Finite-size gap criteria for a 4-state chain with a matrix-product ground state

On an infinite chain with the states |0⟩, |1⟩, |2⟩, |3⟩, Ω has amplitudes ⋯A(s₁)A(s₂)⋯, where
A(0) = [[1,0], [0,1]]
A(1) = [[0,1], [0,1]]
A(2) = [[0,2], [2,1]]
A(3) = [[0,0], [0,2]]
In H = Σhᵢ, each h projects 2 adjacent sites on the kernel of their density matrix in Ω. Bound the bulk gap Δ.

All bounds are rounded outwards (lower ones down, upper ones up). The percentage width comes from the printed bounds.

The entries of A(s₁)A(s₂) give the 2-site states that occur in Ω:
(1,1): |00⟩ + 2|12⟩ + 4|22⟩
(1,2): |01⟩ + 2|02⟩ + |10⟩ + |11⟩ + |12⟩ + 2|13⟩ + 2|20⟩ + 2|21⟩ + 2|22⟩ + 4|23⟩
(2,1): 2|02⟩ + 2|12⟩ + 2|20⟩ + 2|22⟩ + 4|32⟩
(2,2): |00⟩ + |01⟩ + |02⟩ + 2|03⟩ + |10⟩ + |11⟩ + |12⟩ + 2|13⟩ + |20⟩ + 3|21⟩ + 5|22⟩ + 2|23⟩ + 2|30⟩ + 2|31⟩ + 2|32⟩ + 4|33⟩
They span 4 of 16 dimensions. Products of length 1 span all 2×2 matrices and 2 sites have exactly 4 zero-energy states. So on any longer stretch those differ only by their end indices, and Ω is the infinite chain's only one. The range of h is the orthogonal complement, spanned by these vectors:
|01⟩ − |10⟩
|01⟩ − |11⟩
|02⟩ − |20⟩
|03⟩ − |30⟩
|03⟩ − |31⟩
|01⟩ + |11⟩ − |13⟩
|03⟩ + |31⟩ − |33⟩
|02⟩ + |03⟩ + |20⟩ − |23⟩ − |32⟩
|03⟩ − |10⟩ − |11⟩ − |13⟩ + |23⟩
2|21⟩ − |23⟩ − |33⟩
2|00⟩ + |02⟩ + |10⟩ − |12⟩ − |21⟩
|02⟩ − |03⟩ − 2|12⟩ − |13⟩ + |22⟩

H² is H plus anticommutators, and only those of overlapping terms can be negative. Projectors obey {h₁,h₂} ≥ −c(h₁ + h₂), where c² is the largest eigenvalue x < 1 of h₁h₂. Its distinct blocks with such an x above 0:
On the 64 states connected to |000⟩ h₁ and h₂ have ranks 48 and 48; x = 0.693
So c ≤ 0.833: H² ≥ (1 − 2c)H has coefficient −0.666 and fails.

Finite-size criteria. Let εₘ be the least nonzero level of m consecutive terms. Here ε₄ ≥ 0.1070, so for weights wⱼ the translates of (Σwⱼhⱼ)² sum to at least ε₄(Σwⱼ)²H/4, by Cauchy–Schwarz. That sum counts the products of terms n apart with weight qₙ = Σwⱼwⱼ₊ₙ. Compared with q₁H², it lacks only products of commuting terms, which are ≥ 0, and h² = h bounds its excess.
Knabe's flat weights: w = (1, 1, 1, 1), q = (4, 3, 2, 1), so 3H² + H ≥ (4²/4)·0.1070H, which is empty unless ε₄ > 1/4.
Gosset and Mozgunov's j(m + 1 − j): w = (2, 3, 3, 2), q = (26, 21, 12, 4), so 21H² + 5H ≥ (10²/4)·0.1070H, which is empty unless ε₄ > 1/5.

The transfer map E(X) = ΣA(s)XA(s)ᵀ is [[1,0,0,5], [0,1,4,3], [0,4,1,3], [4,2,2,7]] on X₁₁,X₁₂,X₂₁,X₂₂. From (x + 3)(x − 11)(x² − 2x − 7) = 0 its top eigenvalue is λ = 11, with left eigenvector L = [[6,5], [5,15]] and right R = [[1,1], [1,2]]. The next in modulus is 3.828, so the correlation length is 0.947.

One site has density matrix [[46,51,107,70], [51,62,124,80], [107,124,278,160], [70,80,160,120]]/506. A single mode Σₓe^(ikx)(Oₓ − ⟨O⟩)Ω is orthogonal to Ω, so Δ is at most its energy f/S, where f and S are the Fourier sums over all x of ⟨O₀†HOₓ⟩ and of the connected Cₓ = ⟨O₀†Oₓ⟩. Cₓ and S come from unrounded values. The 9 best distinct bounds from the |s⟩⟨t|, with k the best multiple of π/2 or π/3 for each O:
O | ⟨O⟩ | C₀, C₁, C₂ | f | k | S | Δ ≤
|1⟩⟨2| | 62/253 | 0.489, −72/64009, 0.00201 | 0.829 + 0.0738 cos k | π | 0.495 | 1.53
|2⟩⟨0| | 107/506 | 0.0462, 0.00523, 0.00226 | 0.03263 + 0.002215 cos k | 0 | 0.06323 | 0.552
|2⟩⟨1| | 62/253 | 0.0625, −72/64009, 0.00201 | 0.0440 + 0.00214 cos k | π | 0.0684 | 0.612
|2⟩⟨2| | 139/253 | 0.248, 0.0341, −0.00155 | 0.202 + 0.0160 cos k | 0 | 0.317 | 0.688
|2⟩⟨3| | 80/253 | 0.137, −0.0281, 0.0137 | 0.08049 − 0.01633 cos k | π | 0.2276 | 0.426
|3⟩⟨0| | 35/253 | 0.0718, 0.00242, −0.000192 | 0.0580 + 0.0182 cos k | π | 0.0666 | 0.598
|3⟩⟨1| | 40/253 | 0.0975, 0.00375, −0.00148 | 0.0776 + 0.0273 cos k | π | 179/2057 | 0.579
|3⟩⟨2| | 80/253 | 0.449, −0.0281, 0.0137 | 0.356 + 0.0715 cos k | π | 0.540 | 0.527
|3⟩⟨3| | 60/253 | 0.181, 0.0300, −0.00136 | 0.14661 + 0.041095 cos k | 0 | 0.24188 | 0.777
Optimizing a plane wave of one tensor B that replaces the A's on 1, 2, 3, 4 sites (12, 48, 192, 768 parameters, 5 s) gives Δ ≤ 0.205, 0.198, 0.194, 0.193 at k = 0.

The lower bounds from each length follow, but no length makes a finite-size criterion positive. A semidefinite program also finds a γ for which H² − γH splits into positive m-term pieces and positive distant products, so Δ ≥ γ.
m | largest matrix | εₘ ≥ | unknowns in the program | γ | seconds
2 | 64 | 0.1676 | 78 | fails (≈ −0.0049) | 0.06
3 | 256 | 0.1243 | 1830 | 0.0809 | 5
4 | 1024 | 0.1070 | – | not run | 1

So 0.0809 ≤ Δ ≤ 0.193, a width of 58% of the upper bound.

Multiplying A(2) by t and rebuilding h gives these brackets, from γ on 3 terms and B on 3 sites:
t | correlation length | Δ
1/3 | 0.650 | 0.323 to 0.333
1/2 | 0.740 | 0.249 to 0.265
1 | 0.947 | 0.0809 to 0.194
2 | 1.43 | 0 to 0.0600
3 | 1.71 | 0 to 0.0380